Bounds on HeH₅⁵⁺ (centred pentagon, R = 2 bohr) carried over from other molecules

Two electrons move in the continuum around fixed nuclei: He, H(2), H(3), H(4) and H(5) go round a regular pentagon, at a distance R from H(1) at its centre, where R = 2. In atomic units Ĥ = h₁ + h₂ + 1/r₁₂, with h = −∇²/2 − 1/r_H(1) − 2/r_He − 1/r_H(2) − 1/r_H(3) − 1/r_H(4) − 1/r_H(5). Energies omit the nuclear repulsion, 4·1/2 + 2/2 + 3·1/2.3511 + 2·2/2.3511 + 3·1/3.8042 + 2·2/3.8042 ≈ 7.817. The point group is C2v, with H(1) at (0, 0, −0.29), He at (0, 0, 1.71), H(2) at (0, 1.90, 0.33) and H(3) at (0, 1.18, −1.90) and the others placed by symmetry. How well do certified results for other charges and sizes bound the energy E of its lowest singlet and triplet, with no new integral?

Bounds are rounded outwards (lower ones down, upper ones up), with L/κ and its weighted sum rounded down and the cost of missing charge up. Percentages come from the printed numbers.

Let another molecule have the certified lower bound L, and fit on some of these centres when enlarged κ times. Scaling gives κT − ΣZ/r + 1/r₁₂ ≥ L/κ with its charges Z, where T is the kinetic energy. Averaging over equivalent placings shares those charges out. From a library of solved molecules of comparable charge and size, a linear program picks some, with weights w that use no more repulsion than Ĥ has (Σw ≤ 1), and leave a share t = 1 − Σwκ ≥ 0 of T. If charges totalling z are missing once w is rounded down, they and tT are bounded like a hydrogenic atom, which costs z²/t for singlets and 5z²/(8t) for triplets. Then E is at least Σ wL/κ less that cost. Each row names a molecule, its charges and the centres that it is put on, and κ is the first two centres' distance here over that in the molecule (rounded up if irrational).

singlets of diatomics | L | κ | Z at H(1) | Z at He | Z at H(2) | Z at H(3) | L/κ | w
Li₂⁴⁺ (3, 3) on He, H(2) | −10.670 | 2.351141/3 ≈ 0.78372 | 0 | 3 | 1.5 | 0 | −13.615 | 0.255
Li₂⁴⁺ (3, 3) on H(2), H(3) | −10.670 | 2.351141/3 ≈ 0.78372 | 0 | 0 | 1.5 | 1.5 | −13.615 | 0.41
Li₂⁴⁺ (3, 3) on H(3), H(4) | −10.670 | 2.351141/3 ≈ 0.78372 | 0 | 0 | 0 | 3 | −13.615 | 0.079
Be₂⁶⁺ (4, 4) on H(3), H(4) | −18.805 | 2.351141/2.5 ≈ 0.94046 | 0 | 0 | 0 | 4 | −19.996 | 0.007
B₂⁸⁺ (5, 5) on H(1), He | −32.327 | 2/1.25 = 1.6 | 5 | 5 | 0 | 0 | −20.205 | 0.2
B₂⁸⁺ (5, 5) on He, H(3) | −29.508 | 3.804226/2 ≈ 1.90212 | 0 | 5 | 0 | 2.5 | −15.514 | 0.046
weighted sum |  | 0.99716842 | 1 | 1.995 | 0.9975 | 0.995 | −15.0242 | 0.997

With z = 0.005 + 2·0.0025 + 2·0.005 and t = 0.00283158, E ≥ −15.0242 − 0.1413 = −15.1655.

singlets of up to five centres | L | κ | Z at H(1) | Z at He | Z at H(2) | Z at H(3) | L/κ | w
Be₂⁶⁺ (4, 4) on He, H(2) | −18.805 | 2.351141/2.5 ≈ 0.94046 | 0 | 4 | 2 | 0 | −19.996 | 0.037
Be₂⁶⁺ (4, 4) on H(2), H(3) | −18.805 | 2.351141/2.5 ≈ 0.94046 | 0 | 0 | 2 | 2 | −19.996 | 0.037
Be₂⁶⁺ (4, 4) on H(3), H(4) | −18.805 | 2.351141/2.5 ≈ 0.94046 | 0 | 0 | 0 | 4 | −19.996 | 0.018
B₂⁸⁺ (5, 5) on H(1), He | −29.508 | 2/2 = 1 | 5 | 5 | 0 | 0 | −29.508 | 0.2
H₅³⁺ (1, 1, 1, 1, 1) on He, H(2), H(3), H(4), H(5) | −3.217 | 2.351141/3 ≈ 0.78372 | 0 | 1 | 1 | 1 | −4.105 | 0.562
He₅⁸⁺ (2, 2, 2, 2, 2) on He, H(2), H(3), H(4), H(5) | −15.520 | 2.351141/1.25 ≈ 1.88092 | 0 | 2 | 2 | 2 | −8.252 | 0.144
weighted sum |  | 0.99782544 | 1 | 1.998 | 0.998 | 0.996 | −11.2366 | 0.998

With z = 0.002 + 2·0.002 + 2·0.004 and t = 0.00217456, E ≥ −11.2366 − 0.0902 = −11.3268.

singlets of up to six centres | L | κ | Z at H(1) | Z at He | Z at H(2) | Z at H(3) | L/κ | w
H₆⁴⁺ (1, 1, 1, 1, 1, 1) on H(1), He, H(2), H(3), H(4), H(5) | −3.893 | 2/3 = 2/3 | 1 | 1 | 1 | 1 | −5.840 | 0.5
LiH₅⁶⁺ (1, 3, 1, 1, 1, 1) on H(1), He, H(2), H(3), H(4), H(5) | −12.423 | 2/1.5 = 4/3 | 1 | 3 | 1 | 1 | −9.318 | 0.5
weighted sum |  | 1 | 1 | 2 | 1 | 1 | −7.5790 | 1

No charge is missing, so E ≥ −7.5790. From above, the library's best singlet trial function for this shape, that of LiH₅⁶⁺ (1, 3, 1, 1, 1, 1) on H(1), He, H(2), H(3), H(4), H(5), with κ = 4/3, has T ≤ 6.903, 1/r₁₂ ≤ 1.474 and Σ1/r ≥ 1.496 at H(1), 5.146 at He, 1.187 at H(2)/H(5) and 0.743 at H(3)/H(4), so E ≤ 6.903/(4/3)² + (1.474 − 1.496 − 2·5.146 − 2·1.187 − 2·0.743)/(4/3) ≤ −6.747.

triplets of diatomics | L | κ | Z at H(1) | Z at He | Z at H(2) | Z at H(3) | L/κ | w
Li₂⁴⁺ (3, 3) on He, H(2) | −10.670 | 2.351141/3 ≈ 0.78372 | 0 | 3 | 1.5 | 0 | −13.615 | 0.262
Li₂⁴⁺ (3, 3) on H(2), H(3) | −10.670 | 2.351141/3 ≈ 0.78372 | 0 | 0 | 1.5 | 1.5 | −13.615 | 0.404
Li₂⁴⁺ (3, 3) on H(3), H(4) | −10.670 | 2.351141/3 ≈ 0.78372 | 0 | 0 | 0 | 3 | −13.615 | 0.03
BeLi⁵⁺ (4, 3) on H(1), H(3) | −15.518 | 2/2 = 1 | 4 | 0 | 0 | 1.5 | −15.518 | 0.035
Be₂⁶⁺ (4, 4) on He, H(3) | −18.805 | 3.804226/2.5 ≈ 1.5217 | 0 | 4 | 0 | 2 | −12.358 | 0.124
CB⁹⁺ (6, 5) on H(1), He | −38.546 | 2/1.25 = 1.6 | 6 | 5 | 0 | 0 | −24.092 | 0.143
weighted sum |  | 0.99795992 | 0.998 | 1.997 | 0.999 | 0.9965 | −14.9968 | 0.998

With z = 0.002 + 0.003 + 2·0.001 + 2·0.0035 and t = 0.00204008, E ≥ −14.9968 − 0.0601 = −15.0569.

triplets of up to five centres | L | κ | Z at H(1) | Z at He | Z at H(2) | Z at H(3) | L/κ | w
Be₂⁶⁺ (4, 4) on He, H(2) | −18.805 | 2.351141/2.5 ≈ 0.94046 | 0 | 4 | 2 | 0 | −19.996 | 0.037
Be₂⁶⁺ (4, 4) on H(2), H(3) | −18.805 | 2.351141/2.5 ≈ 0.94046 | 0 | 0 | 2 | 2 | −19.996 | 0.037
Be₂⁶⁺ (4, 4) on H(3), H(4) | −18.805 | 2.351141/2.5 ≈ 0.94046 | 0 | 0 | 0 | 4 | −19.996 | 0.018
B₂⁸⁺ (5, 5) on H(1), He | −29.508 | 2/2 = 1 | 5 | 5 | 0 | 0 | −29.508 | 0.2
H₅³⁺ (1, 1, 1, 1, 1) on He, H(2), H(3), H(4), H(5) | −3.121 | 2.351141/3 ≈ 0.78372 | 0 | 1 | 1 | 1 | −3.983 | 0.562
He₅⁸⁺ (2, 2, 2, 2, 2) on He, H(2), H(3), H(4), H(5) | −14.732 | 2.351141/1.25 ≈ 1.88092 | 0 | 2 | 2 | 2 | −7.833 | 0.144
weighted sum |  | 0.99782544 | 1 | 1.998 | 0.998 | 0.996 | −11.1077 | 0.998

With z = 0.002 + 2·0.002 + 2·0.004 and t = 0.00217456, E ≥ −11.1077 − 0.0564 = −11.1641.

triplets of up to six centres | L | κ | Z at H(1) | Z at He | Z at H(2) | Z at H(3) | L/κ | w
H₆⁴⁺ (1, 1, 1, 1, 1, 1) on H(1), He, H(2), H(3), H(4), H(5) | −3.713 | 2/3 = 2/3 | 1 | 1 | 1 | 1 | −5.570 | 0.5
LiH₅⁶⁺ (1, 3, 1, 1, 1, 1) on H(1), He, H(2), H(3), H(4), H(5) | −11.184 | 2/1.5 = 4/3 | 1 | 3 | 1 | 1 | −8.388 | 0.5
weighted sum |  | 1 | 1 | 2 | 1 | 1 | −6.9790 | 1

No charge is missing, so E ≥ −6.9790. From above, the library's best triplet trial function for this shape, that of LiH₅⁶⁺ (1, 3, 1, 1, 1, 1) on H(1), He, H(2), H(3), H(4), H(5), with κ = 4/3, has T ≤ 5.827, 1/r₁₂ ≤ 0.589 and Σ1/r ≥ 2.028 at H(1), 3.647 at He, 1.251 at H(2)/H(5) and 1.062 at H(3)/H(4), so E ≤ 5.827/(4/3)² + (0.589 − 2.028 − 2·3.647 − 2·1.251 − 2·1.062)/(4/3) ≤ −6.741.

Solving this system directly shows the losses. In brackets is each bound's distance from the direct upper bound, relative to the ionization energy (the ion's ground energy, from a separate trial function, less this level's upper bound: −3.955 + 7.048 = 3.093 for ¹A₁, −3.955 + 6.808 = 2.853 for ³A₁):

spin | direct enclosure | direct, without electron repulsion | carried lower bounds | carried upper bound
singlet | [−7.048924, −7.048546] | −7.912 (28%) | −15.1655 (262%), −11.3268 (138%), −7.5790 (17%) | −6.747 (9.7%)
triplet | [−6.808750, −6.808562] | −7.255 (16%) | −15.0569 (289%), −11.1641 (153%), −6.9790 (6.0%) | −6.741 (2.4%)